Rotational levels of ¹²⁷I⁷⁹Br up to J = 80

For the ¹Σ⁺ state of ¹²⁷I⁷⁹Br, let ρ = r/(2.496 Å) > 0 be the scaled bond length and z = 1 − 1/ρ. At rotational quantum number J, in cm⁻¹,

H_J = 0.05561(−d²/dρ² + J(J + 1)/ρ²) + V, V = 314200z² − 522000z³ − 370000z⁴ − 1390000z⁵ + 31000000z⁶.

The constant B = 0.05561 belongs to the reduced mass 48.659 u. V was fitted to CCSD(T)/def2-TZVPP energies from 2.30 to 2.80 Å (rms error 0.9 cm⁻¹ about its unrounded minimum) and made to keep a single well outside that range; the rounded numbers define H_J.

Bound the lowest eigenvalue E(J) for J ≤ 80, and the rotational constant B₀ = 0.05561⟨1/ρ²⟩ of the J = 0 state. All claims are about this model, not about experiment.

Bounds, including the coefficients of linear ones, the range of B₀'s percentage change and any figure marked "at least", are rounded outwards (lower ones down, upper ones up). Gaps and percentages come from the printed numbers.

By Sturm's theorem V ≥ 232460z² for all z < 1. The right side is Kratzer's potential, 232460/ρ² − 464920/ρ + 232460. Its 1/ρ² term joins the centrifugal one, leaving a Coulomb problem at any J. With g = 232460/0.05561 = 4180183.42 and n = ½ + √(g + (J + ½)²),

E(J) ≥ 232460·(1 − g/n²).

At J = 0, n = 2045.049748 and E ≥ 113.6; at J = 80, n = 2046.633835 and E ≥ 473.2. The curve 232000z², also under V and with its own g = 4171911.53, gives a lower bound β on the next level when n is raised by 1.

Trial functions ρ^p exp(−bρ) have rational moments. For J = 0 take p = 2372.25 and b = 2370, so that (4744.5 − k)⟨zᵏ⁺¹⟩ = (4.5 − 2k)⟨zᵏ⟩ + k⟨zᵏ⁻¹⟩ and ⟨z⟩ = 0.000948, ⟨z²⟩ = 0.000211315, ⟨z³⟩ = 4.223×10⁻⁷, ⟨z⁴⟩ = 1.34×10⁻⁷, ⟨z⁵⟩ = 2.58×10⁻¹⁰ and ⟨z⁶⟩ = 1.41×10⁻¹⁰. The kinetic energy is 0.05561·2370²/4743.5 = 65.8492 and ⟨V⟩ = 66.3951 − 0.2204 − 0.0494 − 0.0004 + 0.0044. The sum ε, rounded up below, is an upper bound, and with the variance σ² Temple's lower bound is ε − σ²/(β − ε).

J | Kratzer's bound | p | b | ε | σ² | β | Temple's bound
0 | 113.6 | 2372.25 | 2370 | 131.979 | 15.5 | 340.3 | 131.903
20 | 137.0 | 2372.4 | 2370 | 155.294 | 15.5 | 363.6 | 155.219
40 | 204.7 | 2372.94 | 2370 | 222.999 | 15.4 | 431.3 | 222.924
60 | 316.8 | 2370.8 | 2367 | 335.036 | 15.5 | 543.3 | 334.961
80 | 473.2 | 2368 | 2363 | 491.310 | 15.5 | 699.3 | 491.234

At J = 80 the gap between the bounds, relative to the rotational energy 359.3, is 5.0% with Kratzer's curve (200 ms) and 0.021% with Temple's (70 ms, given β). Mixing in the powers ρ^(p−2) to ρ^(p+2) gives [491.289370, 491.289403], or 9.2×10⁻⁶% (3 ms, given β, p and b), and with ρ^(p−4) to ρ^(p+4) the gap is 2.8×10⁻⁷% (5 ms). Those nine functions give 131.958903 ≤ E(0) ≤ 131.958904, 155.273987 ≤ E(20) ≤ 155.273988, 222.979001 ≤ E(40) ≤ 222.979002, 335.016096 ≤ E(60) ≤ 335.016097 and 491.289397 ≤ E(80) ≤ 491.289398.

H_J is linear in λ = J(J + 1), so E is a minimum of linear functions and concave in λ. It lies above the chord from λ = 0 to 6480, and below the line given by the J = 0 trial function, whose ⟨1/ρ²⟩ is 4740²/(4744.5·4743.5). For all 81 values of J at once,

131.958 + 0.0554522λ ≤ E(J) ≤ 131.979 + 0.0555163λ.

At J = 40 (λ = 1640) this reads 222.899608 ≤ E ≤ 223.025732. The chord loses 0.079 there, against 18 for Kratzer's curve.

B₀ is the slope at λ = 0, so it lies between the slopes of the chords on either side. The operator is just as well defined for the unphysical λ = ±¼. Thirteen functions give E ≥ 131.94502463453 at λ = −¼, E ≤ 131.95890369791 at 0 and E ≥ 131.97278276004 at ¼, so 0.0555162485 ≤ B₀ ≤ 0.0555162536. Zero-point motion thus changes the rotational constant of ¹²⁷I⁷⁹Br by −0.1686% to −0.1685%. Dunham's first-order estimate, with ω = 2√(0.05561·314200) and a₁ = −522000/314200 − 2, is B + 3B²(1 + a₁)/ω = 0.055516605, too high by at least 3.5×10⁻⁷.

Concavity also makes the rigid rotor E(0) + B₀λ an upper bound. Its certified excess, beside the usual centrifugal estimate (0.05561²/314200)λ², is:

J | excess | estimate
20 | [0.0017393, 0.0017436] | 0.00173619
40 | [0.026548, 0.026559] | 0.0264720
60 | [0.132275, 0.132297] | 0.131844
80 | [0.414795, 0.414831] | 0.41328

At J = 80 the estimate is too low by at least 0.0015.

Gaps and ratios use the printed bounds unless stated. Intermediate decimals and uncertified values are each rounded from full precision.